Testing the harmonic approximation for a particle on the 4-sphere

(a) A particle on the unit 4-sphere has H = −∇² + V with V = cos²θ − 10 cos³θ (ħ²/2m = 1), where θ is the angle from a pole. E₀ is its lowest energy. Let C be the estimate of E₀ from the harmonic approximation at the minimum of V. Prove or refute the claim E₀ ≥ C.
(b) As in (a), with V = 4 cos²θ − 10 cos³θ.
(c) As in (a), with V = 6 cos²θ − 10 cos³θ.

Bounds are rounded outwards (lower ones down, upper ones up), and in the proof C is rounded towards E₀. Gaps and percentages come from the rounded numbers as printed.

(a) The ground state has no node, so work among functions of θ alone. Here ∇²ψ = ψ″ + 3ψ′ cot θ, with weight sin³θ. With c = cos θ ∈ [−1, 1], V = c² − 10c³.

V is least at θ = 0, where V ≈ −9 + 14θ², a 4-dimensional oscillator. So C = −9 + 4√14 > 5.96.

Take ψ = 1 + c, so that ψ′ = −sin θ. Averaging over the normalized measure, ⟨cⁿ⁺²⟩/⟨cⁿ⟩ = (n + 1)/(n + 5) and odd moments vanish, so ⟨c²⟩ = 1/5 and ⟨c⁴⟩ = 3/35. Then
  norm = ⟨c² + 2c + 1⟩ = 1/5 + 1 = 6/5
  kinetic = ⟨−c² + 1⟩ = −1/5 + 1 = 4/5
  potential = ⟨−10c⁵ − 19c⁴ − 8c³ + c²⟩ = −57/35 + 1/5 = −10/7
and E₀ ≤ (4/5 − 10/7)/(6/5) = −11/21 < −0.52. That is less than C, so the claim is false.

A valid lower bound. For real W(θ), integrating ‖ψ′ + Wψ‖² by parts gives H = A†A + U, with A = d/dθ + W and U = V + div W − W², where div W = W′ + 3W cot θ. As A†A ≥ 0, E₀ ≥ inf U, and a number lies under U if the difference can be written with no negative term. With W = ac sin θ, U = a²c⁴ − 10c³ + (−a² + 5a + 1)c² − a, and inf U is largest near a = 1.80. For W = 2c sin θ,
  div W = 10c² − 2 and W² = 4c² − 4c⁴
  U = 4c⁴ − 10c³ + 7c² − 2
  U + 2 = 4c⁴ − 10c³ + 7c² = 4c²(c − 5/4)² + 3c²/4 ≥ 0
so E₀ ≥ −2.

So −2.00 ≤ E₀ ≤ −0.52, a gap of 18% of the zero-point energy (8.27). Numerically (uncertified) E₀ ≈ −0.730. On the same scale the lower bound misses it by 15%, and the upper by 2.5%. C ≈ 5.967 lies above the numerical E₀ by 81% of that scale.

(b) With c = cos θ ∈ [−1, 1], V = 4c² − 10c³.

V is least at θ = 0, where V ≈ −6 + 11θ², a 4-dimensional oscillator. So C = −6 + 4√11 > 7.26.

Take ψ = 1 + c, so that ψ′ = −sin θ. Averaging over the normalized measure, ⟨cⁿ⁺²⟩/⟨cⁿ⟩ = (n + 1)/(n + 5) and odd moments vanish, so ⟨c²⟩ = 1/5 and ⟨c⁴⟩ = 3/35. Then
  norm = ⟨c² + 2c + 1⟩ = 1/5 + 1 = 6/5
  kinetic = ⟨−c² + 1⟩ = −1/5 + 1 = 4/5
  potential = ⟨−10c⁵ − 16c⁴ − 2c³ + 4c²⟩ = −48/35 + 4/5 = −4/7
and E₀ ≤ (4/5 − 4/7)/(6/5) = 4/21 < 0.20. That is less than C, so the claim is false.

A valid lower bound. With W = (bc² + a) sin θ, U = b²c⁶ + (2ab − b²)c⁴ + (6b − 10)c³ + (a² − 2ab + 4)c² + (4a − 2b)c − a², and inf U is largest near a = 0.385 and b = 1.08. For W = (6c²/5 + 2/5) sin θ,
  div W = 36c³/5 − 4c/5 and W² = −36c⁶/25 + 12c⁴/25 + 4c²/5 + 4/25
  U = 36c⁶/25 − 12c⁴/25 − 14c³/5 + 16c²/5 − 4c/5 − 4/25
  U + 1/4 = (c − 1/6)²[(c − 2/3)²[(36/25)(c + 5/6)² + 6/5] + (1129/900 − 16c/15)] + (23c/900 + 907/32400) ≥ 0
so E₀ ≥ −1/4 = −0.25.

So −0.25 ≤ E₀ ≤ 0.20, a gap of 7.4% of the zero-point energy (6.10). Numerically (uncertified) E₀ ≈ 0.098. On the same scale the lower bound misses it by 5.7%, and the upper by 1.7%. C ≈ 7.266 lies above the numerical E₀ by 118% of that scale.

(c) With c = cos θ ∈ [−1, 1], V = 6c² − 10c³.

V is least at θ = 0, where V ≈ −4 + 9θ², a 4-dimensional oscillator. So C = −4 + 4·3 = 8.

Take ψ = 1 + 2c/3, so that ψ′ = −(2/3) sin θ. Averaging over the normalized measure, ⟨cⁿ⁺²⟩/⟨cⁿ⟩ = (n + 1)/(n + 5) and odd moments vanish, so ⟨c²⟩ = 1/5 and ⟨c⁴⟩ = 3/35. Then
  norm = ⟨4c²/9 + 4c/3 + 1⟩ = 4/45 + 1 = 49/45
  kinetic = ⟨−4c²/9 + 4/9⟩ = −4/45 + 4/9 = 16/45
  potential = ⟨−40c⁵/9 − 32c⁴/3 − 2c³ + 6c²⟩ = −32/35 + 6/5 = 2/7
and E₀ ≤ (16/45 + 2/7)/(49/45) = 202/343 < 0.59. That is less than C, so the claim is false.

A valid lower bound. With W = ac² sin θ, U = a²c⁶ − a²c⁴ + (6a − 10)c³ + 6c² − 2ac, and inf U is largest near a = 0.956. For W = c² sin θ,
  div W = 6c³ − 2c and W² = c⁴ − c⁶
  U = c⁶ − c⁴ − 4c³ + 6c² − 2c
  U + 1/3 = c⁶ − c⁴ − 4c³ + 6c² − 2c + 1/3 = (c − 1/5)²[(1 − c)[(1 − c)[(c + 6/5)² + 37/25] + 116/125] + 11/25] + (1517/9375 − 344c/3125) ≥ 0
so E₀ ≥ −1/3 > −0.34.

So −0.34 ≤ E₀ ≤ 0.59, a gap of 20% of the zero-point energy (4.56). Numerically (uncertified) E₀ ≈ 0.560. On the same scale the lower bound misses it by 20%, and the upper by 0.66%. C = 8 lies above the numerical E₀ by 163% of that scale.